Exactly solvable pieces for the SU(3) Heisenberg model on a bond-depleted body-centred cubic lattice, J = (1, 1/3, 1/4, 1)

SU(3) spins, each with three colours, sit on an infinite body-centred cubic lattice with 1/5 of its bonds removed. Its 3D cell has five sites (A, B1, B2, C1, C2), and B1(1,1,0) is B1 shifted by (1,1,0) cells. Each cell's 16 bonds form four symmetry classes:
class 1, J₁ = 1: A–B1, A–B1(1,1,0), A–B2, A–B2(1,−1,0) (making sheets)
class 2, J₂ = 1/3: B1–C2(0,0,1), B1–C2(−1,−1,1), B2–C1, B2–C1(−1,1,0) (making chains)
class 3, J₃ = 1/4: C1–C2, C1–C2(1,0,0), C1–C2(0,1,0), C1–C2(1,1,0) (making sheets)
class 4, J₄ = 1: A–B1(1,0,0), A–B1(0,1,0), A–B2(1,0,0), A–B2(0,−1,0) (making sheets)
H = Σ J Pᵢⱼ counts each bond once, and Pᵢⱼ swaps two sites' colours. Bound the ground-state energy per site, e.

Decimal bounds are rounded outwards (lower ones down, upper ones up). Gaps and percentages come from the printed numbers.

Let pₖ be the mean of ⟨P⟩ over class k. The classes have 4/5, 4/5, 4/5 and 4/5 bonds per site, so e = (4/5)p₁ + (4/15)p₂ + (1/5)p₃ + (4/5)p₄. An operator inequality on a small piece, averaged over its symmetry copies, constrains p₁, p₂, p₃ and p₄ in any state. Minimizing e under such constraints gives a lower bound. A piece's sites are numbered as listed. The sum C of all swaps within a set equals Σ (column − row) over the boxes of its Young diagram, which has at most three rows, and subsets' diagrams combine by the Littlewood–Richardson rule. Diagrams are given by row lengths, in the order of the C terms.

Single bonds allow −1 ≤ p₁, p₂, p₃, p₄ ≤ 1, so e ≥ −31/15, with the optimum p = (−1, −1, −1, −1).

Stars.
(a) On the six-arm star {B1, A, A(−1,0,0), A(0,−1,0), C2(0,0,1), A(−1,−1,0), C2(−1,−1,1)}, P₁₂+P₁₃+P₁₄+P₁₅+P₁₆+P₁₇ = C(1…7) − C(2…7) has minimum −2, at [3,3,1] [3,3] (C = 1, 3), [4,2,1] [4,2] (C = 3, 5) and [5,1,1] [5,1] (C = 7, 9), and next −1. Its bonds 1–2, 1–6 (class 1), 1–5, 1–7 (class 2) and 1–3, 1–4 (class 4) give 2p₁ + 2p₂ + 2p₄ ≥ −2, which the last optimum's −6 violates.
(b) The six-arm star {C1, B2, C2, C2(1,0,0), C2(0,1,0), B2(1,−1,0), C2(1,1,0)} has the levels of (a). Its bonds 1–2, 1–6 (class 2) and 1–3, 1–4, 1–5, 1–7 (class 3) give 2p₂ + 4p₃ ≥ −2, which the last optimum's −6 violates.
(c) On the eight-arm star {A, B1, B2, B1(1,0,0), B1(0,1,0), B2(1,0,0), B2(0,−1,0), B1(1,1,0), B2(1,−1,0)}, P₁₂+P₁₃+P₁₄+P₁₅+P₁₆+P₁₇+P₁₈+P₁₉ = C(1…9) − C(2…9) has minimum −2, at [4,4,1] [4,4] (C = 6, 8), [5,3,1] [5,3] (C = 8, 10), [6,2,1] [6,2] (C = 12, 14) and others, and next −1. Its bonds 1–2, 1–3, 1–8, 1–9 (class 1) and 1–4, 1–5, 1–6, 1–7 (class 4) give 4p₁ + 4p₄ ≥ −2, which the last optimum's −8 violates.
By (a), (b) and (c), e = (1/12)(2p₁ + 2p₂ + 2p₄) + (1/20)(2p₂ + 4p₃) + (19/120)(4p₁ + 4p₄) ≥ −1/6 − 1/10 − 19/60 = −7/12, now at p = (0, −1/2, −1/4, −1/2).

Complete multipartite pieces.
(d) On the square {A, C1, B2, B2(1,−1,0)} (opposite corners first), P₁₃+P₁₄+P₂₃+P₂₄ = C(1…4) − C(3,4) − C(1,2) has minimum −2, at [2,1,1] [2] [1,1] (C = −2, 1, −1) and [2,2] [2] [2] (C = 0, 1, 1), up to swapping like groups of sites, and next 0, for example at [2,1,1] [1,1] [1,1] (C = −2, −1, −1). Its bonds 1–3, 1–4 (class 1) and 2–3, 2–4 (class 2) give 2p₁ + 2p₂ ≥ −2, which the last optimum's −1 satisfies.
They gain nothing, as p = (0, −1/2, −1/4, −1/2) still satisfies all 4 inequalities kept for these pieces. The others aren't listed here.

Trial states give upper bounds.
A group of n sites, antisymmetrized in n colours, has P = −1 inside. Between groups of n and m sites with s colours in common, ⟨P⟩ = s/(nm).
Colour {A, B2, B2(0,−1,0)} with 1,2,3, {B1, A(0,−1,0), B1(0,−1,0)} with 1,2,3, {C1, C1(0,1,0), C2(0,1,0)} with 1,2,3, {C2, C1(0,−1,0), C2(0,−1,0)} with 1,2,3 and {A(0,0,1), B1(0,0,1), B2(1,0,1)} with 1,2,3, and repeat by (1,0,0), (0,3,0) and (0,1,−1). Then p₁ = (3 × (−1) + 9 × 1/3)/12 = 0, p₂ = 1/3, p₃ = (4 × (−1) + 8 × 1/3)/12 = −1/9 and p₄ = (3 × (−1) + 9 × 1/3)/12 = 0, so e ≤ 1/15 < 0.0667.
Random colours have e = 31/45, and the trial state gains 28/45 on that.

Each row keeps the pieces above it, except in the last column. Gaps run from the exact fractions above to the 1/15 of the trial state, relative to that gain.
pieces added | inequalities kept for these pieces (the strongest for each left side) | e ≥ | gap | e ≥ from these and single bonds
single bonds | 8 | −2.0667 | 343% | −2.0667
stars | 23 | −0.5834 | 104% | −0.5834
complete multipartite pieces | 4 | −0.5834 | 104% | −1.0667
The last column also rests on:
  2p₁ + 2p₄ ≥ −2, from equal weights on the square {A, A(1,0,0), B1(1,0,0), B2(1,0,0)} (opposite corners first)
  2p₂ + 2p₃ ≥ −2, from equal weights on the square {B1, C1(−1,−1,1), C2(0,0,1), C2(−1,−1,1)} (opposite corners first)
  for complete multipartite pieces, e = (1/15)p₄ + (1/30)(2p₁ + 2p₂) + (11/30)(2p₁ + 2p₄) + (1/10)(2p₂ + 2p₃) ≥ −1/15 − 1/15 − 11/15 − 1/5 = −16/15
Of the inequalities kept in all rows together, 21 aren't printed above, as no bound in the table needs them.

So −0.5834 ≤ e ≤ 0.0667. The trial state leaves slack 8/3 in (a), 20/9 in (b) and 2 in (c). Multiplied by 1/12, 1/20 and 19/120, that is 34%, 17% and 49% of the gap of 13/20.

With unweighted pieces alone, the bound depends on the number of colours as follows:
colours | inequalities that decide | e ≥
2 | 2p₁ + 2p₂ + 2p₄ ≥ −1 (six-arm star); 2p₂ + 4p₃ ≥ −1 (six-arm star); 4p₁ + 4p₄ ≥ −1 (eight-arm star) | −7/24
3 | 2p₁ + 2p₂ + 2p₄ ≥ −2 (six-arm star); 2p₂ + 4p₃ ≥ −2 (six-arm star); 4p₁ + 4p₄ ≥ −2 (eight-arm star) | −7/12
4 | 2p₁ + 2p₂ + 2p₄ ≥ −3 (six-arm star); 2p₂ + 4p₃ ≥ −3 (six-arm star); 4p₁ + 4p₄ ≥ −3 (eight-arm star) | −7/8
5 | 2p₁ + 2p₂ + 2p₄ ≥ −4 (six-arm star); 2p₂ + 4p₃ ≥ −4 (six-arm star); 4p₁ + 4p₄ ≥ −4 (eight-arm star) | −7/6
6 | p₂ ≥ −1 (bond); 2p₂ + 4p₃ ≥ −5 (six-arm star); 4p₁ + 4p₄ ≥ −5 (eight-arm star) | −17/12
8 | p₂ ≥ −1 (bond); p₃ ≥ −1 (bond); 4p₁ + 4p₄ ≥ −7 (eight-arm star) | −28/15